How much frustration a ferromagnet on a six-coordinated tetragonal net survives, J = (−0.25, −1, J₃)

Spins 1/2 sit on an infinite six-coordinated tetragonal net. Its 3D cell has four sites (A1 to A4), and A4(0,0,−1) is A4 shifted by (0,0,−1) cells. Each cell's twelve bonds form three symmetry classes:
class 1, J₁ = −0.25: A1–A2, A1–A3, A2–A4(0,0,−1), A3–A4 (making chains)
class 2, J₂ = −1: A1–A4(0,−1,0), A1–A4(0,−1,−1), A2–A3(1,0,0), A2–A3(1,0,−1) (making chains)
class 3, J₃ > 0: A1–A1(0,0,1), A2–A2(0,0,1), A3–A3(0,0,1), A4–A4(0,0,1) (making chains)
H = Σ J Sᵢ·Sⱼ counts each bond once, with ħ = 1. Bound J₃*, the largest J₃ at which the fully polarized state is a ground state.

Bounds are rounded outwards (lower ones down, upper ones up), and a tiny safety margin can shift even round values. Gaps come from the printed bounds.

Let p₁, p₂, p₃ average the singlet projector Π = 1/4 − S·S by class. A cell's energy exceeds the polarized state's by p₁ + 4p₂ − 4J₃p₃. Three spins obey aΠ₁₂ + bΠ₂₃ ≥ Π₁₃/(1/a + 1/b) for a, b > 0, like conductances in series. The path A1–A4(0,−1,0)–A1(0,0,1) spans a class-3 bond. Sharing each ferromagnetic coupling among that path's symmetry copies gives 1/2 to each of its two class-2 bonds. So J₃* ≥ 1/(2 × 2) = 1/4.

To test magnons of long wavelength, tilt the spins by small angles proportional to u = 0, −1, 1, 2 on A1, A2, A3, A4, growing by 0, 0 and 4 per cell along the axes. A bond's Π is then proportional to (Δu)², and by class Σ(Δu)² is 4 × 1² = 4, 4 × 2² = 16 and 4 × 4² = 64. So J₃* ≤ (0.25 × 4 + 16)/64 = 17/64 < 0.266.

A search for compact bound states of two, three or four magnons found none that beats one magnon.

Spread the coefficients of p₁ + 4p₂ − 4J₃p₃ over a cluster to make an operator W, perhaps with added terms whose weights cancel over equivalent places. If W ≥ 0, then summing its symmetry copies shows that no state lies below the polarized one, so J₃* ≥ J₃. Here is one of 12 clusters tried with tuned weights, the best trade-off of bound and simplicity in its size range:
I, A1 with four of its six neighbours and two further sites: A1, A4(0,−1,0), A4(0,−1,−1), A2, A3, A4, A4(0,0,−1)
The table has the best J₃ at which a search by Newton's method certified each, to 0.001, with the number of free weights in brackets.
cluster | sites | equal weights | tuned weights | added pair terms | added four-site terms | gap relative to 0.266 | seconds
I | 7 | 0.031 | 0.265 (2) | 0.265 (3) | none free | 0.38% | 0.1

At J₃ = 0.26, number the sites of I from 1 to 7 and share out these weights evenly:
Π, class 1, total 1: 0.52 over 1–4, 1–5; 0.48 over 4–7, 5–6
Π, class 2, total 4: 4 over 1–2, 1–3
Π, class 3, total −1.04: −0.99 over 2–3; −0.05 over 6–7
Interval Cholesky factorization proves W ≥ 0.0099 outside the polarized multiplet, where it vanishes, so J₃* ≥ 0.26. The table's 0.265 comes from a separate certificate at that J₃, with the weights tuned to seven decimals.

The best lower bound is the table's entry for I with tuned weights, whose certificate isn't printed. So 0.265 ≤ J₃* ≤ 0.266. The two sides are only 0.001 apart.